Rydberg blockade on a trivalent cage of 2 triangles, 6 pentagons and 3 hexagons, at detuning Δ = −1

Among 18 atoms, the blockaded pairs are the path 1–2–…–18, 1–6, 1–14, 2–9, 3–5, 4–8, 7–12, 10–15, 11–18, 13–17, 16–18. No such pair may be doubly excited. In units of half the Rabi frequency, H = −Σ σˣᵢ − Δk on the allowed configurations, where k counts excited atoms and Δ = −1. Bound the lowest energy E₀.

Bounds, including those on Hψ/ψ, ⟨k⟩ and the cliques' levels, are rounded outwards (lower ones down, upper ones up). Widths come from the printed bounds.

Keeping the blockade only inside the cliques {1,2}, {3,4,5}, {6,7}, {8,9}, {10,15}, {11,12}, {13,14}, {16,17,18} enlarges the space, which can only lower the energy. Each clique is then a superatom whose drive grows as √size, with lowest level −(−1 + √(1 + 4×3))/2 > −1.303 and −(−1 + √(1 + 4×2))/2 = −1, so E₀ ≥ −2×1.303 − 6×1 = −8.606.

Off-diagonal elements are ≤ 0, so E₀ ≥ min Hψ/ψ for any ψ > 0 (Barta). The N(k) configurations with k excitations leave at most F(k) atoms free to be excited. Take ψ = 0.46ᵏ. Then Hψ/ψ (last column) is lowest for an excited set that leaves the most free:
k | N | such a set | its free atoms | F | −k/0.46 + k − 0.46F ≥
0 | 1 | {} | {1…18} | 18 | −8.28
1 | 18 | {1} | {3,4,5,7…13,15,16,17,18} | 14 | −7.62
2 | 126 | {1,3} | {7…13,15,16,17,18} | 11 | −7.41
3 | 436 | {1,7,9} | {3,4,5,11,13,15,16,17,18} | 9 | −7.67
4 | 783 | {1,7,9,11} | {3,4,5,13,15,16,17} | 7 | −7.92
5 | 696 | {1,7,9,11,13} | {3,4,5,15,16} | 5 | −8.17
6 | 258 | {1,7,9,11,13,15} | {3,4,5} | 3 | −8.43
7 | 24 | {1,3,7,9,11,13,15} | {} | 0 | −8.22
So this ψ gives E₀ ≥ −8.43. From above, ψ = 0.4ᵏ weights the rows by N×0.16ᵏ, mostly k = 0 (10.5%), k = 1 (30.4%), k = 2 (34.0%), k = 3 (18.8%) and k = 4 (5.4%). The unrounded weights give ⟨k⟩ ≥ 1.806, so E₀ ≤ −(−1 + 2/0.4)⟨k⟩ ≤ −7.22.

Now let ψ be any function of k. Barta gives E₀ ≥ −7.67 if every ratio r(k) = ψ(k+1)/ψ(k) has F(k)r(k) ≤ 7.67 + k − k/r(k−1). Rounding each down:
  r(0) = 7.67/18 → 0.4261
  r(1) = (7.67 + 1 − 1/0.4261)/14 → 0.4516
  r(2) = (7.67 + 2 − 2/0.4516)/11 → 0.4764
  r(3) = (7.67 + 3 − 3/0.4764)/9 → 0.4858
  r(4) = (7.67 + 4 − 4/0.4858)/7 → 0.4908
  r(5) = (7.67 + 5 − 5/0.4908)/5 → 0.4965
  r(6) = (7.67 + 6 − 6/0.4965)/3 → 0.5284
and finally 7.67 + 7 − 7/0.5284 ≈ 1.4 ≥ 0. This is a tridiagonal eigenproblem with squared off-diagonals (k+1)F(k) = 18, 28, 33, 36, 35, 30, 21. Rayleigh's upper bound replaces F(k) by its mean (k+1)N(k+1)/N(k), giving 18, 2²×126/18 ≈ 28.0, 3²×436/126 ≈ 31.1, 4²×783/436 ≈ 28.7, 5²×696/783 ≈ 22.2, 6²×258/696 ≈ 13.3, 7²×24/258 ≈ 4.56.

Or each excited atom brings its own factor:
atoms | neighbours | factor | true occupation ≈
1, 7, 9, 10, 12, 14 | 1: {2,6,14} | 0.52 | 0.11
2, 6, 8, 11, 13, 15 | 2: {1,3,9} | 0.42 | 0.11
3, 4, 5, 16, 17, 18 | 3: {2,4,5} | 0.42 | 0.10
Of the 2342 configurations, none is worse than the first of these three:
  {1,3,7,9,11,13,16} excited, none free: 7 − 3/0.52 − 4/0.42 ≥ −8.294
  {1,3,7,9,11,13,15} excited, none free: 7 − 3/0.52 − 4/0.42 ≥ −8.294
  {2,4,6,11,13,16} excited, none free: 6 − 6/0.42 ≥ −8.286
So E₀ ≥ −8.294, against −8.43 with one factor.

Barta's and Rayleigh's bounds, each optimized separately, with parameters counted after symmetry and widths relative to the 7.2458 that driving provably gains:
  ψ(k), from the two tridiagonal eigenvalues (7 parameters): [−7.6680, −7.2368], 6.0%
  a factor per excited atom (3 parameters): [−8.2064, −7.2348], 13%
  × a function of k (9 parameters): [−7.6680, −7.2376], 5.9%
  × a factor per free atom (12 parameters): [−7.3191, −7.2453], 1.0%
  × second-neighbour pair factors (16 parameters): [−7.2862, −7.2455], 0.56%
  eigenvector (all 2342 configurations): [−7.2459, −7.2458]

Elsewhere ψ(k) gives [−3.77, −3.74] at Δ = −4, [−10.64, −9.53] at Δ = 0, [−20.16, −17.25] at Δ = 2 and [−141.04, −140.22] at Δ = 20. For large Δ the ends approach −7Δ − 21/Δ and −7Δ − 4.56/Δ.